An electron in a layer with a Coulomb-like wall potential and a magnetic field: hypervirial bounds

In effective atomic units, H = −½ d²/dz² − 1/z + 2z² acts in the 1D continuum region 0 < z < 2, with ψ = 0 on both walls. A magnetic field B = 2 lies in the plane of the walls, and the momentum along them centres its parabola at z = 0. Use moments of the density to locate E, the lowest level, and its force on the wall at z = R = 2, meaning −∂E/∂R at fixed potential.

Bounds, including intermediate ones, are rounded outwards (lower ones down, upper ones up). Gaps come from the printed numbers.

With z = 2x and e = 8E, u = ψ obeys −u″ + Qu = eu, where Q = −4/x + 64x². Let ∫u² dx = 1 and w = u′(1)². For g(0) = 0, the commutator with g∂ + ∂g gives ⟨Dg⟩ = g(1)w, where Dg = ½g‴ + 2(e − Q)g′ − Q′g. So
  g = x: w = 2e + 4⟨1/x⟩ − 256⟨x²⟩
  g = x²: w = 4e⟨x⟩ + 12 − 384⟨x³⟩
  g = x³: w = 6e⟨x²⟩ + 3 + 20⟨x⟩ − 512⟨x⁴⟩
  g = x⁴: w = 8e⟨x³⟩ + 12⟨x⟩ + 28⟨x²⟩ − 640⟨x⁵⟩
  g = x⁵: w = 10e⟨x⁴⟩ + 30⟨x²⟩ + 36⟨x³⟩ − 768⟨x⁶⟩
  g = x⁶: w = 12e⟨x⁵⟩ + 60⟨x³⟩ + 44⟨x⁴⟩ − 896⟨x⁷⟩
  g = x⁷: w = 14e⟨x⁶⟩ + 105⟨x⁴⟩ + 52⟨x⁵⟩ − 1024⟨x⁸⟩
If Dg > 0 inside and g(1) ≤ 0, the two sides have opposite signs, so no level has that e. Dg is linear in e, so checking two energies excludes all between. The windows below are placed knowing the levels, from local-energy bounds.

The term 2z² is at least 0. Removing the wall at z = 2 lowers every level, to the Coulomb level n = 1, so E ≥ −1²/(2·1²) = −0.5000. The search therefore starts at e = −4.

g = 2x − 14x² + 27x³ − 18x⁴ has g(1) = −3 and
  x·Dg = e(4x − 56x² + 162x³ − 144x⁴) + 8 − 87x + 324x² − 1016x³ + 5376x⁴ − 13824x⁵ + 11520x⁶.
At e = −4 that is 8 − 103x + 548x² − 1664x³ + 5952x⁴ − 13824x⁵ + 11520x⁶, which stays above 1.3 on 0 < x < 1, coming closest near x = 0.15.
At e = 0 that is 8 − 87x + 324x² − 1016x³ + 5376x⁴ − 13824x⁵ + 11520x⁶, which stays above 0.31 on 0 < x < 1, coming closest near x = 0.19.
This excludes −4 ≤ e ≤ 0.

g = 2x − 41x² + 149x³ − 232x⁴ + 169x⁵ − 48x⁶ has g(1) = −1 and
  x·Dg = e(4x − 164x² + 894x³ − 1856x⁴ + 1690x⁵ − 576x⁶) + 8 − 45x + 196x² − 1938x³ + 18948x⁴ − 78400x⁵ + 148480x⁶ − 129792x⁷ + 43008x⁸.
At e = 0 that is 8 − 45x + 196x² − 1938x³ + 18948x⁴ − 78400x⁵ + 148480x⁶ − 129792x⁷ + 43008x⁸, which stays above 0.49 on 0 < x < 1, coming closest near x = 0.50.
At e = 4 that is 8 − 29x − 460x² + 1638x³ + 11524x⁴ − 71640x⁵ + 146176x⁶ − 129792x⁷ + 43008x⁸, which stays above 0.18 on 0 < x < 1, coming closest near x = 0.19.
This excludes 0 ≤ e ≤ 4.

g = −12x² + 92x³ − 260x⁴ + 353x⁵ − 235x⁶ + 62x⁷ has g(1) = 0 and
  x·Dg = e(−48x² + 552x³ − 2080x⁴ + 3530x⁵ − 2820x⁶ + 868x⁷) + 132x − 1280x² + 3310x³ + 3216x⁴ − 50934x⁵ + 169624x⁶ − 271104x⁷ + 210560x⁸ − 63488x⁹.
At e = 19 that is 132x − 2192x² + 13798x³ − 36304x⁴ + 16136x⁵ + 116044x⁶ − 254612x⁷ + 210560x⁸ − 63488x⁹, which stays above 0.3x on 0 < x < 1, coming closest near x = 0.45.
At e = 27 that is 132x − 2576x² + 18214x³ − 52944x⁴ + 44376x⁵ + 93484x⁶ − 247668x⁷ + 210560x⁸ − 63488x⁹, which stays above 0.36x on 0 < x < 1, coming closest near x = 0.56.
This excludes 19 ≤ e ≤ 27.

Local-energy bounds show that the lowest level is the only one between e = 4 and 19, with the next Δ ≈ 38.0 higher. For each degree of g, linear programs extend chains of excluded windows inwards from those two values until the steps become small, each aimed part of the way to the known level and checked exactly. On what is left, any g with g(1) = 1 puts w between the extremes of Dg.
degree | new windows | e ≥ | e ≤ | gap/Δ | w ≥ | w ≤ | seconds
4 | 0 | 4 | 19 | 0.39 | 0.0 | 8.2 | 0.06
6 | 2 | 5 | 19 | 0.37 | 0.0 | 3.8 | 0.1
8 | 10 | 9.3 | 14.1 | 0.13 | 0.0 | 2.3 | 0.3
10 | 4 | 9.3 | 12.7 | 0.089 | 0.3 | 1.6 | 0.2
12 | 20 | 9.54 | 10.54 | 0.026 | 0.97 | 1.20 | 0.7
14 | 11 | 9.67 | 10.32 | 0.017 | 1.044 | 1.143 | 0.6
16 | 3 | 9.74 | 10.30 | 0.015 | 1.056 | 1.137 | 0.4
The best of these give 1.217 ≤ E ≤ 1.288, and the force w/(2R³) = w/16 lies between 0.0660 and 0.0711.

The eigenfunction has e ≈ 9.866, ⟨1/x⟩ ≈ 3.9907, ⟨x⟩ ≈ 0.33439 and ⟨x²⟩ ≈ 0.13524 (uncertified), so the first relation reads w ≈ 19.732 + 15.963 − 34.621 ≈ 1.07.